Squares of differential operators for a quartic dispersion

(a) On the line, with p = −i d/dx, let H = p⁴ − 2p² + 3x⁴. Enclose E₀, the infimum of ⟨H⟩.
(b) As in (a), with H = p⁴ − 3p² + 3x⁴.

Bounds are rounded outwards (lower ones down, upper ones up). Gaps and percentages come from the rounded numbers as printed.

(a) H is real, so take ψ real. Products are reduced by parts: ∫fψψ′ = −½∫f′ψ², ∫fψ′ψ″ = −½∫f′ψ′² and ∫fψψ″ = ∫(½f″ψ² − fψ′²).

The squares
  ‖ψ″ + (7/6)ψ‖² = ⟨p⁴ − (7/3)p² + 49/36⟩
  3‖x²ψ − (2/9)ψ‖² = ⟨3x⁴ − (4/3)x² + 4/27⟩
  (1/3)‖ψ′ + 2xψ‖² = ⟨(1/3)p² + (4/3)x² − 2/3⟩
add up to ⟨H + 91/108⟩, so E₀ ≥ −91/108 > −0.843.

Mixing xψ′ into the squares does better:
  ‖ψ″ + (69/40)x²ψ + (37/20)xψ′ + (6/5)ψ‖² = ⟨p⁴ − (11/400)px²p − (17/4)p² + (4761/1600)x⁴ − (4347/800)x² + 267/100⟩
  (39/1600)‖x²ψ + (14/39)xψ′ − (32/39)ψ‖² = ⟨(49/15600)px²p + (39/1600)x⁴ − (53/800)x² + 23/975⟩
  (19/780)‖xψ′ − (10/19)ψ‖² = ⟨(19/780)px²p + 29/1482⟩
  (9/4)‖ψ′ + (14/9)xψ‖² = ⟨(9/4)p² + (49/9)x² − 7/2⟩
  (1/18)‖xψ‖² = ⟨(1/18)x²⟩
These add up to ⟨H − 299/380⟩, so E₀ ≥ 299/380 > 0.786.

The state e^(−3x²/4) has ⟨p⁴⟩ = 27/16, ⟨p²⟩ = 3/4 and ⟨x⁴⟩ = 1/3, so E₀ ≤ 27/16 − 3/2 + 1 = 19/16 < 1.188.

The state (1 − x²/4)e^(−x²/2) has ⟨p⁴⟩ = 131/68, ⟨p²⟩ = 29/34 and ⟨x⁴⟩ = 19/68, so E₀ ≤ 131/68 − 29/17 + 57/68 = 18/17 < 1.059.

So 0.786 ≤ E₀ ≤ 1.059, a gap of 14% of the height above the least value of H's Weyl symbol (1.97). Numerically (uncertified) E₀ ≈ 0.9684. On the same scale the lower bounds −0.843 and 0.786 miss it by 92% and 9.3%, and the upper bounds 1.188 and 1.059 by 11% and 4.6%.

(b) The squares
  ‖ψ″ + (8/5)ψ‖² = ⟨p⁴ − (16/5)p² + 64/25⟩
  3‖x²ψ − (2/15)ψ‖² = ⟨3x⁴ − (4/5)x² + 4/75⟩
  (1/5)‖ψ′ + 2xψ‖² = ⟨(1/5)p² + (4/5)x² − 2/5⟩
add up to ⟨H + 166/75⟩, so E₀ ≥ −166/75 > −2.214.

Mixing xψ′ into the squares does better:
  ‖ψ″ + (43/25)x²ψ + (46/25)xψ′ + (34/25)ψ‖² = ⟨p⁴ − (34/625)px²p − (114/25)p² + (1849/625)x⁴ − (602/125)x² + 1742/625⟩
  (26/625)‖x²ψ + (11/13)xψ′ − (6/13)ψ‖² = ⟨(242/8125)px²p + (26/625)x⁴ − (18/125)x² + 204/8125⟩
  (8/325)‖xψ′ − (1/4)ψ‖² = ⟨(8/325)px²p + 1/130⟩
  (39/25)‖ψ′ + (23/13)xψ‖² = ⟨(39/25)p² + (1587/325)x² − 69/25⟩
  (1/13)‖xψ‖² = ⟨(1/13)x²⟩
These add up to ⟨H + 3/50⟩, so E₀ ≥ −3/50 = −0.06.

The state e^(−3x²/4) has ⟨p⁴⟩ = 27/16, ⟨p²⟩ = 3/4 and ⟨x⁴⟩ = 1/3, so E₀ ≤ 27/16 − 9/4 + 1 = 7/16 < 0.438.

The state (1 − x²/4)e^(−x²/2) has ⟨p⁴⟩ = 131/68, ⟨p²⟩ = 29/34 and ⟨x⁴⟩ = 19/68, so E₀ ≤ 131/68 − 87/34 + 57/68 = 7/34 < 0.206.

So −0.060 ≤ E₀ ≤ 0.206, a gap of 11% of the height above the least value of H's Weyl symbol (2.38). Numerically (uncertified) E₀ ≈ 0.1276. On the same scale the lower bounds −2.214 and −0.060 miss it by 98% and 7.9%, and the upper bounds 0.438 and 0.206 by 13% and 3.3%.